Moment hierarchy for the spin-1/2 XXZ model on the rectangular lattice, J = (1, 0.3), Δ = 2

Spins 1/2 with Pauli matrices X, Y, Z sit on the infinite rectangular lattice (a square lattice of coupled chains). Its 2D cell has one site (A), and A(1,0) is A shifted by (1,0) cells. Each cell's two bonds form two symmetry classes:
class 1, J₁ = 1: A–A(1,0) (making chains)
class 2, J₂ = 0.3: A–A(0,1) (making chains)
H = Σ J (XᵢXⱼ + YᵢYⱼ + Δ ZᵢZⱼ) counts each bond once, with Δ = 2. Bound the ground-state energy per site, e.

Bounds and proved ranges are rounded outwards (lower ends down, upper ends up), and a tiny safety margin can shift even round values. Gaps and percentages come from the printed numbers.

Let t₁, t₂ be the means of ⟨XX + YY⟩ over each class and z₁, z₂ those of ⟨ZZ⟩ over each class. Then e = t₁ + 0.3 t₂ + 2z₁ + 0.6 z₂. Averaged over spin rotations about z, a bond has ⟨XX⟩ = ⟨YY⟩ = t/2. One bond splits into blocks with ZZ = −1 and 1, with levels −4, 0, 2 in class 1; −1.2, 0, 0.6 in class 2. Term by term, e ≥ −4 − 1.2 = −5.2000.

Any state bounds e from above. These repeat a unit along the given cell vectors, perhaps with commuting or disjoint gates on top, so that interval arithmetic can evaluate them on the infinite lattice.
optimized unit | repeated by | e ≤
two unentangled spins | (1,1) (1,−1) | −2.6 + 10⁻⁶
two spins with 4 commuting gates exp(−iθSᶻSᶻ), one a bond, in local axes | (1,1) (1,−1) | −2.9065
one 14-site cluster | (3,1) (2,−4) | −2.8810
one 14-site cluster joined by one 4-site gate | (4,−2) (1,3) | −2.9048

The matrix ⟨P†Q⟩ over any list of operators is positive semidefinite in every state. A ground state averaged over symmetries keeps its energy, so entries can be equated under translations and 4 point operations, and many vanish or coincide by spin symmetries and time reversal. Optimizing over the remaining entries, or moments, is a semidefinite program, whose dual certificate is verified in interval arithmetic. The list is centred on A, with 1 included, and reach is the sum of an operator's sites' distances from the centre, in bonds. For example, with A, A(1,0), A(0,1), A(−1,0) as sites 0 to 3, the matrix's real part includes
P \ Q | X₀ | X₁ | X₂ | iZ₀Y₂ | iZ₀Y₃
X₀ | 1 | (1/2)t₁ | (1/2)t₂ | (1/2)t₂ | (1/2)t₁
X₁ | (1/2)t₁ | 1 | ⟨X₁X₂⟩ | 0 | 0
X₂ | (1/2)t₂ | ⟨X₁X₂⟩ | 1 | −z₂ | 0
iZ₀Y₂ | (1/2)t₂ | 0 | −z₂ | 1 | ⟨X₁X₂⟩
iZ₀Y₃ | (1/2)t₁ | 0 | 0 | ⟨X₁X₂⟩ | 1

rung | operators added (how many) | moments | e ≥ | relative gap to −2.9065 | uncertified t₁, t₂, z₁, z₂ | seconds
1 | X, Y, Z to reach 1 (15); H's own bond strings to reach 1 (12) | 10 | −3.1988 | 10% | −0.98, −0.34, −0.84, −0.71 | <0.1
2 | X, Y, Z to reach 4 (123); H's own bond strings to reach 5 (108) | 300 | −3.1988 | 10% | −0.98, −0.34, −0.84, −0.71 | 0.2
3 | other Pauli strings on bonds to reach 3 (96) | 390 | −2.9874 | 2.8% | −0.71, −0.19, −0.89, −0.76 | 0.3
4 | products of spins two steps apart to reach 2 (126) | 826 | −2.9730 | 2.3% | −0.69, −0.19, −0.88, −0.77 | 0.8
5 | three-spin products to reach 2 (162) | 1166 | −2.9546 | 1.7% | −0.68, −0.18, −0.88, −0.77 | 2
6 | X, Y, Z to reach 5 (183); H's own bond strings to reach 7 (192); other Pauli strings on bonds to reach 7 (384); three-spin products to reach 5 (918) | 6707 | −2.9348 | 0.97% | −0.63, −0.15, −0.89, −0.80 | 100
Three-spin products live on connected triples.

Starting from rung 5's −2.9546, each group of operators is either dropped or extended by one shell, and the extensions' gains were used to choose rung 6:
operators | e ≥ if dropped | next reach (how many) | moments | e ≥ if extended
X, Y, Z | −2.9613 | 5 (183) | 1554 | −2.9536
H's own bond strings | −2.9595 | 7 (192) | 1541 | −2.9475
other Pauli strings on bonds | −2.9607 | 5 (216) | 1500 | −2.9478
products of spins two steps apart | −2.9615 | 4 (414) | 2247 | −2.9481
three-spin products | −2.9730 | 3 (486) | 1430 | −2.9440
Dropping three-spin products costs most, 0.0184 or 38% of that rung's gap. Of the extensions that were run, that of three-spin products gains most, 0.0106 or 22% of that rung's gap. Adding other Pauli strings on bonds gained 0.2114 at first, but only 0.0061 of that is lost by dropping them now.

Rung 6 raises the −5.2000 found by hand to −2.9348, with a separate certificate that isn't printed. So −2.9348 ≤ e ≤ −2.9065, which is 0.3065 to 0.3348 below the unentangled state's −2.6. Quantum Monte Carlo on 900 sites at temperature 1/10 gives an uncertified −2.9240 ± 0.0004, 38% of the way from the lower bound to the upper. Minimizing and maximizing a mean under rung 5 and e ≤ −2.9065 bounds it too.
symmetry-averaged mean | rung 6, uncertified | best trial state | proved range
t₁ | −0.628 | −0.536 | −0.918 to −0.423
t₂ | −0.152 | −0.107 | −0.410 to 0.059
z₁ | −0.891 | −0.915 | not run
z₂ | −0.797 | −0.846 | −0.909 to −0.557
XX on A–A(1,1) (2 steps) | 0.028 | not run | −0.027 to 0.110
XX on A–A(2,0) (2 steps) | 0.056 | not run | 0.005 to 0.147
XX on A–A(2,1) (3 steps) | −0.021 | not run | −0.139 to 0.092
XX on A–A(1,2) (3 steps) | −0.008 | not run | not run
XX on A–A(2,2) (4 steps) | 0.008 | not run | not run

At other values of Δ, rung 5 and a state with commuting gates, its repeating unit and angles chosen afresh for each row, give these bounds, beside the rung's uncertified means:
Δ | e ≥ | e ≤ | relative gap | t₁ | t₂ | z₁ | z₂ | XX on A–A(1,1)
0.5 | −1.7302 | −1.6175 | 7.0% | −1.27 | −0.74 | −0.44 | −0.13 | 0.33
1 | −2.0129 | −1.8141 | 11% | −1.18 | −0.52 | −0.59 | −0.26 | 0.21
1.5 | −2.4293 | −2.3374 | 3.9% | −0.89 | −0.28 | −0.79 | −0.60 | 0.08
2.5 | −3.5291 | −3.5019 | 0.78% | −0.54 | −0.13 | −0.92 | −0.85 | 0.02
3 | −4.1298 | −4.1132 | 0.40% | −0.44 | −0.10 | −0.95 | −0.90 | 0.01
4 | −5.3699 | −5.3625 | 0.14% | −0.32 | −0.07 | −0.97 | −0.95 | 0.01